Barta's bound for the XXZ model on an elongated triangular pyramid

For 7 spins 1/2, H = Σ (−SᵢˣSⱼˣ − SᵢʸSⱼʸ + 0.5 SᵢᶻSⱼᶻ) over 12 bonds: 1–2, 1–3, 1–4, 1–7, 2–3, 2–5, 2–7, 3–6, 3–7, 4–5, 4–6, 5–6. Bound the lowest energy E with total Sᶻ = 1/2, and the step from E to the lowest energy with Sᶻ = 3/2.

Bounds are rounded outwards (lower ones down, upper ones up) unless marked “about”, and the stars' minima are rounded down. Errors and the step's range come from the printed bounds.

Every exchange element is −1/2, though the graph has odd loops, so E ≥ min Hψ/ψ for any ψ > 0 on the 35 configurations with 3 spins down. If a counts antiparallel bonds, ψ = 1 has Hψ/ψ = 1.5 − 0.75a. As a is at most 9 and averages 12×2×3×4/(7×6) = 48/7, −5.25 ≤ E ≤ −3.642.

Take ψ = tᵃ with t = 1.2. Exchanging an antiparallel bond's spins adds −½t^(the change in a) to the diagonal energy. The worst configuration at each a:
a | configurations | down spins of the worst | Hψ/ψ
9 | 3 | {2,3,4} | −0.75 − ½(4t⁻¹ + 4t⁻² + t⁻³) ≥ −4.095
8 | 9 | {2,4,7} | −0.5 − ½(t + 2 + 2t⁻¹ + 2t⁻² + t⁻³) ≥ −3.918
7 | 9 | {1,2,4} | −0.25 − ½(2t² + t + 2 + 2t⁻¹) ≥ −4.124
6 | 10 | {1,4,7} | −½(4t² + 2t) ≥ −4.080
5 | 3 | {1,2,7} | 0.25 − ½(2t³ + t + 2) ≥ −3.078
3 | 1 | {4,5,6} | 0.75 − ½(3t⁵) ≥ −2.983
So E ≥ −4.124. Raising t worsens the row a = 7, and lowering it a = 9. Numerically, those values of a hold 27% and 20% of the true state's weight.

For comparison, a star of d bonds with Sᶻ = m has its lowest level at −Δ/4 − ½√((d+1)²/4 + (Δ² − 1)m²) if |m| ≤ (d − 1)/2, where Δ = 0.5 is the zz coupling. Its polarized states, at Δd/4, lie higher. H is half the sum of the stars of 3 and 4 bonds around every site, with the minima −0.125 − 4/4 and −0.125 − ½√(2.5² − 0.75×0.5²), so E ≥ ½(−4×1.125 − 3×1.357) = −4.2855.

The eigenvector certifies −3.91615 ≤ E ≤ −3.91614. Barta's and Rayleigh's bounds, each optimized, with parameters counted after symmetry and errors relative to that upper end:
  tᵃ (1 parameter): −4.114 (5.1%) and −3.895 (0.54%)
  a factor per bond and site (5 parameters): −4.015 (2.5%) and −3.9136 (0.065%)
  + pairs at distance 2 (5 parameters): −4.015 (2.5%) and −3.9136 (0.065%)
Rayleigh's best t is about 1.239, and at its unrounded value Barta's bound is about −4.3.

With 2 spins down, such functions give [−2.98951, −2.9895]. So by them alone the step lies between −2.98951 + 3.9136 = 0.92409 and −2.9895 + 4.015 = 1.0255. That sector's eigenvector certifies [−2.98951, −2.98950], and the two eigenvectors narrow the difference to [0.92663, 0.92665].